Bazley's bounds for two electrons on a sphere, with truncated Coulomb repulsion

Two electrons on the surface of a sphere in ℝ³ have H = −½(∇₁² + ∇₂²) + V, with V = 1/(0.5 + r) along the chord r, for unit radius. E is the second level of symmetry ¹D°, whose states are functions of r times (x₁y₂ − x₂y₁)(z₁ − z₂) + (x₁z₂ − x₂z₁)(y₁ − y₂).

Bounds are rounded outwards (lower ones down, upper ones up). Gaps come from the printed numbers.

Write the state as f(r) times the free state with orbital momenta 1 and 2. On f, H = 4 + K + V, and means ⟨…⟩ have the weight r⁵(4 − r²) on [0, 2]. Here Krᵏ = ¼k(k + 8) rᵏ − k(k + 4) rᵏ⁻², so Kr² = −12 + 5r² and Kr⁴ = −32r² + 12r⁴. ⟨Krᵏ⟩ = 0 and ⟨r⟩ = 32/21 give ⟨r²⟩ = 12/5, ⟨r³⟩ = 128/33, ⟨r⁴⟩ = 32/5, ⟨r⁵⟩ = 1536/143, ⟨r⁶⟩ = 128/7, ⟨r⁷⟩ = 2048/65, ⟨r⁸⟩ = 384/7 and ⟨r⁹⟩ = 8192/85.

K has eigenfunctions f₀ = 1, f₁ = 1 − (5/12)r² and f₂ = 1 − r² + (7/32)r⁴, at 0, 5 and 12, and ⟨f₁²⟩ = ⟨1 − (5/6)r² + (25/144)r⁴⟩ = 1 − 2 + 10/9 = 1/9 and ⟨f₂²⟩ = ⟨1 − 2r² + (23/16)r⁴ − (7/16)r⁶ + (49/1024)r⁸⟩ = 1 − 24/5 + 46/5 − 8 + 21/8 = 1/40. If P projects on the first n, Schwarz's inequality gives Bazley's V ≥ P(PV⁻¹P)⁻¹P. K plus this smaller operator is an n × n matrix with all other levels untouched, so its levels are lower bounds. V⁻¹ = 0.5 + r needs
⟨f₀|0.5 + r|f₀⟩ = ⟨1/2 + r⟩ = 1/2 + 32/21 = 85/42
⟨f₀|0.5 + r|f₁⟩ = ⟨1/2 + r − (5/24)r² − (5/12)r³⟩ = 1/2 + 32/21 − 1/2 − 160/99 = −64/693
⟨f₁|0.5 + r|f₁⟩ = ⟨1/2 + r − (5/12)r² − (5/6)r³ + (25/288)r⁴ + (25/144)r⁵⟩ = 347/1638
⟨f₀|0.5 + r|f₂⟩ = ⟨1/2 + r − (1/2)r² − r³ + (7/64)r⁴ + (7/32)r⁵⟩ = −16/3003
⟨f₁|0.5 + r|f₂⟩ = ⟨1/2 + r − (17/24)r² − (17/12)r³ + (61/192)r⁴ + (61/96)r⁵ − (35/768)r⁶ − (35/384)r⁷⟩ = −160/9009
⟨f₂|0.5 + r|f₂⟩ = ⟨1/2 + r − r² − 2r³ + (23/32)r⁴ + (23/16)r⁵ − (7/32)r⁶ − (7/16)r⁷ + (49/2048)r⁸ + (49/1024)r⁹⟩ = 12645/272272.
Normalized, V⁻¹ ≈ [[2.024, −0.2771, −0.03370], [−0.2771, 1.907, −0.3370], [−0.03370, −0.3370, 1.858]], which is inverted before rounding.
For n = 2, inverting and adding K gives [[0.504, 0.073], [0.073, 5.535]], with second eigenvalue 3.0195 + √(2.5155² + 0.073²) ≈ 5.536 < 12, so E − 4 ≥ 5.536.
For n = 3, inverting and adding K gives [[0.5051, 0.0775, 0.0232], [0.0775, 5.5538, 0.1019], [0.0232, 0.1019, 12.5572]], with second eigenvalue 5.553 < 21, so E − 4 ≥ 5.553.

Rayleigh–Ritz in the same functions gives upper bounds. Here are the bounds on E − 4, with gaps relative to V's shift of this level, about 0.556.
n | lower | upper | gap
2 | 5.536 | 5.559 | 4.1%
3 | 5.5534 | 5.5563 | 0.52%
4 | 5.55555 | 5.55618 | 0.11%
8 | 5.556147 | 5.556159 | 0.0022%
16 | 5.556158107 | 5.556158207 | 1.8×10⁻⁵%
32 | 5.55615820562 | 5.55615820620 | 1.0×10⁻⁷%
Altogether 9.55615820562 ≤ E ≤ 9.55615820620.